Random springs in a harmonic square lattice with diagonals: the zero-point energy

Atoms of mass 1 on the infinite square lattice with diagonals (both diagonals of every square are bonds) have one displacement x each. A site has 4 side bonds and 4 diagonal bonds. A bond costs ½K(x_i − x_j)², with K = 1 (side) and 2 (diagonal), and each site has a tether x². Independently, with probability 1/2, each side bond has its stiffness multiplied by 4.
Bound the quantum ground-state energy per atom, e, with ħ = 1.

Bounds and ranges, including those in percent, are rounded outwards (lower ends down, upper ends up). Gaps and other percentages come from the printed bounds.

Let ξ = 1 or 4 be the factor on a side bond's stiffness, so that ξ_k = ⟨ξᵏ⟩ = 5/2, 17/2, 65/2, 257/2. With D the force-constant matrix in mass-weighted coordinates, e = ½ tr √D per atom. This is 1.840770 to 1.840771 if every ξ = 1, and 2.494875 to 2.494876 if every ξ = 4. It is jointly concave in the ξ's and, as a trace norm, jointly convex in their square roots. By Jensen's inequality, the uniform crystal with ξ = 5/2 gives e ≤ 2.1953, and that with ξ = 9/4 = ⟨√ξ⟩² gives e ≥ 2.1408. Raising one ξ lowers D^(−1/2), and with it the slope of e in any other, so e is also concave in the probability. Two pure domains thus give e ≥ 1/2 × 1.840770 + 1/2 × 2.494875 ≥ 2.1678.

At most μ₀ = 1 mode per atom can have ω > 0. The moments μ_k = tr Dᵏ per atom are sums over closed walks on the springs. Staying on one has the weight K(1/m_i + 1/m_j), and stepping to another at the same atom ±K/m (a tether is a spring with one end fixed). Using one side bond j times brings a factor ξ_j:
μ₁ = 10 + 4ξ₁ = 20
μ₂ = 116 + 80ξ₁ + 8ξ₂ + 12ξ₁² = 459
μ₃ = 1480 + 1392ξ₁ + 240ξ₂ + 312ξ₁² + 16ξ₃ + 72ξ₁ξ₂ + 24ξ₁³ = 11375
μ₄ = 20176 + 23680ξ₁ + 5312ξ₂ + 6880ξ₁² + 640ξ₃ + 2624ξ₁ξ₂ + 448ξ₁³ + 32ξ₄ + 192ξ₁ξ₃ + 108ξ₂² + 312ξ₁²ξ₂ + 32ξ₁⁴ = 296428

Now 2e sums ω over the modes, and μ_k sums ω²ᵏ. By Hölder's inequality, e ≤ ½√(μ₀μ₁) ≤ 2.2361 and e ≥ ½√(μ₁³/μ₂) ≥ 2.0874. Polynomials that are nonnegative for ω ≥ 0 and have no odd power beyond ω, summed over the modes, do better:
(ω − 3)²(ω − 5)²(ω² + 16ω + 79) = ω⁶ − 83ω⁴ + 3811ω² − 15360ω + 17775 ≥ 0, so 30720e ≤ 17775μ₀ + 3811μ₁ − 83μ₂ + μ₃, or e ≤ 2.1899.
ω(ω − 4)²(ω − 5)²(101ω³ + 1818ω² + 11821ω + 29160) = 101ω⁸ − 8682ω⁶ + 291381ω⁴ − 5769200ω² + 11664000ω ≥ 0, so 23328000e ≥ 5769200μ₁ − 291381μ₂ + 8682μ₃ − 101μ₄, or e ≥ 2.1630.

Such polynomials with n double roots need the moments up to μ_2n, and the best roots are Gauss nodes. The moments are exact, from an expansion in the fluctuations of ξ with the listed number of terms.
n | μ_2n/μ_(2n−1) | terms | e ≥ | e ≤ | gap/upper bound | seconds from n − 1 to n
2 | 26.1 | 155 | 2.1655 | 2.1892 | 1.1% | 0.004
3 | 27.7 | 1283 | 2.1785 | 2.1847 | 0.28% | 0.01
4 | 28.8 | 10072 | 2.18212 | 2.18395 | 0.084% | 0.06
5 | 29.5 | 76172 | 2.18319 | 2.18379 | 0.027% | 0.4
6 | 30.0 | 565944 | 2.183552 | 2.183749 | 0.0090% | 5
In all, 2.183552 ≤ e ≤ 2.183749.

The random mixture lies 0.725% to 0.735% above two pure domains. At other probabilities, with n = 5:
probability | μ₁ | μ₂ | e ≥ | e ≤ | excess over domains
0.1 | 15.2 | 260.28 | 1.91183 | 1.91225 | 0.29% to 0.32%
0.25 | 17 | 330.75 | 2.01612 | 2.01666 | 0.58% to 0.62%
0.75 | 23 | 600.75 | 2.34240 | 2.34299 | 0.47% to 0.50%
0.9 | 24.8 | 692.28 | 2.43442 | 2.43498 | 0.20% to 0.23%